Squares of differential operators for a quartic dispersion

(a) On the line, with p = −i d/dx, let H = p⁴ + p² + 3x⁴ − 6x². Enclose E₀, the infimum of ⟨H⟩.
(b) As in (a), with H = p⁴ + 3p² + 3x⁴ − 6x².
(c) As in (a), with H = p⁴ + 4p² + 3x⁴ − 6x².

Bounds are rounded outwards (lower ones down, upper ones up). Gaps and percentages come from the rounded numbers as printed.

(a) H is real, so take ψ real. Products are reduced by parts: ∫fψψ′ = −½∫f′ψ², ∫fψ′ψ″ = −½∫f′ψ′² and ∫fψψ″ = ∫(½f″ψ² − fψ′²).

The squares
  ‖ψ″ + (2/5)ψ‖² = ⟨p⁴ − (4/5)p² + 4/25⟩
  3‖x²ψ − (16/15)ψ‖² = ⟨3x⁴ − (32/5)x² + 256/75⟩
  (9/5)‖ψ′ + (4/9)xψ‖² = ⟨(9/5)p² + (16/45)x² − 4/5⟩
  (2/45)‖xψ‖² = ⟨(2/45)x²⟩
add up to ⟨H + 208/75⟩, so E₀ ≥ −208/75 > −2.774.

Mixing xψ′ into the squares does better:
  ‖ψ″ + (43/25)x²ψ + (46/25)xψ′ + (9/25)ψ‖² = ⟨p⁴ − (34/625)px²p − (64/25)p² + (1849/625)x⁴ − (1032/125)x² + 1817/625⟩
  (26/625)‖x²ψ + (11/13)xψ′ − (37/26)ψ‖² = ⟨(242/8125)px²p + (26/625)x⁴ − (28/125)x² + 2183/16250⟩
  (8/325)‖xψ′ + (9/8)ψ‖² = ⟨(8/325)px²p + 9/2600⟩
  (89/25)‖ψ′ + (74/89)xψ‖² = ⟨(89/25)p² + (5476/2225)x² − 74/25⟩
  (42/2225)‖xψ‖² = ⟨(42/2225)x²⟩
These add up to ⟨H + 17/200⟩, so E₀ ≥ −17/200 = −0.085.

The state e^(−x²/2) has ⟨p⁴⟩ = 3/4, ⟨p²⟩ = 1/2, ⟨x⁴⟩ = 3/4 and ⟨x²⟩ = 1/2, so E₀ ≤ 3/4 + 1/2 + 9/4 − 3 = 1/2 = 0.5.

The state (1 + x²/2)e^(−3x²/4) has ⟨p⁴⟩ = 171/272, ⟨p²⟩ = 31/68, ⟨x⁴⟩ = 131/153 and ⟨x²⟩ = 29/51, so E₀ ≤ 171/272 + 31/68 + 131/51 − 58/17 = 197/816 < 0.242.

So −0.085 ≤ E₀ ≤ 0.242, a gap of 10% of the height above the least value of H's Weyl symbol (3.17). Numerically (uncertified) E₀ ≈ 0.1731. On the same scale the lower bounds −2.774 and −0.085 miss it by 93% and 8.1%, and the upper bounds 0.500 and 0.242 by 10% and 2.2%.

(b) The squares
  ‖ψ″ + (1/2)ψ‖² = ⟨p⁴ − p² + 1/4⟩
  3‖x²ψ − (7/6)ψ‖² = ⟨3x⁴ − 7x² + 49/12⟩
  4‖ψ′ + (1/2)xψ‖² = ⟨4p² + x² − 2⟩
add up to ⟨H + 7/3⟩, so E₀ ≥ −7/3 > −2.34.

Mixing xψ′ into the squares does better:
  ‖ψ″ + (43/25)x²ψ + (46/25)xψ′ + (4/25)ψ‖² = ⟨p⁴ − (34/625)px²p − (54/25)p² + (1849/625)x⁴ − (1118/125)x² + 1982/625⟩
  (26/625)‖x²ψ + (11/13)xψ′ + (3/26)ψ‖² = ⟨(242/8125)px²p + (26/625)x⁴ − (12/125)x² − 57/16250⟩
  (8/325)‖xψ′ + (7/8)ψ‖² = ⟨(8/325)px²p − 7/2600⟩
  (129/25)‖ψ′ + (33/43)xψ‖² = ⟨(129/25)p² + (3267/1075)x² − 99/25⟩
  (1/1075)‖xψ‖² = ⟨(1/1075)x²⟩
These add up to ⟨H − 159/200⟩, so E₀ ≥ 159/200 > 0.79.

The state e^(−x²/2) has ⟨p⁴⟩ = 3/4, ⟨p²⟩ = 1/2, ⟨x⁴⟩ = 3/4 and ⟨x²⟩ = 1/2, so E₀ ≤ 3/4 + 3/2 + 9/4 − 3 = 3/2 = 1.5.

The state (1 + x²/2)e^(−3x²/4) has ⟨p⁴⟩ = 171/272, ⟨p²⟩ = 31/68, ⟨x⁴⟩ = 131/153 and ⟨x²⟩ = 29/51, so E₀ ≤ 171/272 + 93/68 + 131/51 − 58/17 = 941/816 < 1.16.

So 0.79 ≤ E₀ ≤ 1.16, a gap of 9.1% of the height above the least value of H's Weyl symbol (4.05). Numerically (uncertified) E₀ ≈ 1.054. On the same scale the lower bounds −2.34 and 0.79 miss it by 84% and 6.5%, and the upper bounds 1.50 and 1.16 by 11% and 2.6%.

(c) The squares
  ‖ψ″‖² = ⟨p⁴⟩
  3‖x²ψ − (7/6)ψ‖² = ⟨3x⁴ − 7x² + 49/12⟩
  4‖ψ′ + (1/2)xψ‖² = ⟨4p² + x² − 2⟩
add up to ⟨H + 25/12⟩, so E₀ ≥ −25/12 > −2.09.

Mixing xψ′ into the squares does better:
  ‖ψ″ + (3/2)x²ψ + (3/2)xψ′‖² = ⟨p⁴ − (3/4)px²p − (3/2)p² + (9/4)x⁴ − (27/4)x² + 3⟩
  (3/4)‖x²ψ + xψ′‖² = ⟨(3/4)px²p + (3/4)x⁴ − (9/4)x²⟩
  (11/2)‖ψ′ + (8/11)xψ‖² = ⟨(11/2)p² + (32/11)x² − 4⟩
  (1/11)‖xψ‖² = ⟨(1/11)x²⟩
These add up to ⟨H − 1⟩, so E₀ ≥ 1.

The state e^(−x²/2) has ⟨p⁴⟩ = 3/4, ⟨p²⟩ = 1/2, ⟨x⁴⟩ = 3/4 and ⟨x²⟩ = 1/2, so E₀ ≤ 3/4 + 2 + 9/4 − 3 = 2.

The state (1 + 3x²/5)e^(−7x²/10) has ⟨p⁴⟩ = 3381/6140, ⟨p²⟩ = 245/614, ⟨x⁴⟩ = 1425/1228 and ⟨x²⟩ = 2915/4298, so E₀ ≤ 3381/6140 + 490/307 + 4275/1228 − 8745/2149 = 16748/10745 < 1.56.

So 1.00 ≤ E₀ ≤ 1.56, a gap of 13% of the height above the least value of H's Weyl symbol (4.47). Numerically (uncertified) E₀ ≈ 1.469. On the same scale the lower bounds −2.09 and 1.00 miss it by 80% and 10%, and the upper bounds 2.00 and 1.56 by 12% and 2.0%.